Ground state of 6 particles with the Yukawa repulsion exp(−r)/r on a hemisphere

6 identical classical particles lie on the part z ≥ 0 of the sphere ρ² + z² = 1 (ρ is the distance from the z axis). Each of the 15 pairs adds v = exp(−r)/r, with r the straight-line distance. Enclose the lowest energy E₀ over all configurations.

Bounds, including the cost of any other n, are rounded outwards (lower ones down, upper ones up). Gaps come from the printed bounds.

The tangent in r² at r = 1.55 gives v ≥ 0.31152 − 0.072671r² (rounded outwards). All points lie in a ball of squared radius 1, so Σ_pairs r² ≤ 36, and E₀ ≥ 2.056. A regular 6-gon at ρ = 1 has the distances 1, 1.732, 2. Unrounded, they give v = 0.368, 0.102, 0.0677, so E₀ ≤ 3.024.

The best of 600 numerical descents (point group C5v), with its particles grouped by place on the meridian, and with distances and energies from the unrounded positions:
particles | ρ | z | azimuths φ (°) | nearest r | Σv within
1 | 0 | 1 | – | 1.414 | 0
5 | 1 | 0 | 0 72 144 216 288 | 1.176 | 1.7050709
Pairs between rows add 0.8595475. The total, verified and rounded up, gives E₀ ≤ 2.564619.

Let K(x, x′) = Σ_m K_m(s, s′) cos m(φ − φ′), s being the place on the meridian. If each K_m is a positive semidefinite form in a few functions of s, then Σ_ij K, with i = j included, is a sum of squares. Subtracting it and sharing the one-body terms among the pairs gives E₀ ≥ 15 min [v − 2K(x, x′) + W(x) + W(x′)] with W = −K(x, x)/5. With functions adapted to the trial configuration above, a semidefinite program picks K at sampled positions, and the minimum is then bounded rigorously on small cells that cover all positions. Its dual, the relaxed optimum, is a pair distribution that no configuration need have. The table gives its (uncertified) particle count and mean z in zones cut midway between the rows above, omitting zones with under 0.01 and merging neighbours whose means nearly coincide. Gaps are relative to 6a|v′(a)| = 3.41, with a = 1.18 the median nearest distance.
functions for m = 0, 1, … | relaxed optimum | lower bound | gap | seconds
3 1 | 6 at 0.01 | 2.056 | 15% | 6.8
3 2 1 | 1 at 1, 5 at ≈0 | 2.4699 | 2.8% | 7.6
4 3 2 2 1 | 1 at 1, 5 at ≈0 | 2.564541 | 0.0023% | 7.6

A harmonic costs nothing on a thin ring where its own sum vanishes. On the trial's largest row, the unrounded angles give Σ_ij cos m(φ − φ′) = 0 for m = 1 to 4. Most of the best kernel's gap of 7.8×10⁻⁵ is lost in passing from sampled positions to whole cells.

The number n of particles with z > cos(π/4) ≈ 0.707 is 1 in the trial and 1 in the best kernel's relaxed optimum. Once n is fixed, pairs with two, one or no particles there can have separate minima. For n = 1 a new kernel gives 5 × 0.179060311 + 10 × 0.166925578 ≥ 2.564557. One more kernel is made for n = 0 and one for n = 2 to 6 together (20 s in all), and each n takes the best bound from any kernel, the earlier ones included:
n | E, at least
0 | 2.749661
1 | 2.564557
2 | 2.714473
3 | 2.902807
4 to 6 | 3.066655
Every ground state thus has n = 1, and any other n costs at least 0.14 more. In all, 2.564557 ≤ E₀ ≤ 2.564619, a gap of 0.0018% against the tangent's 15%.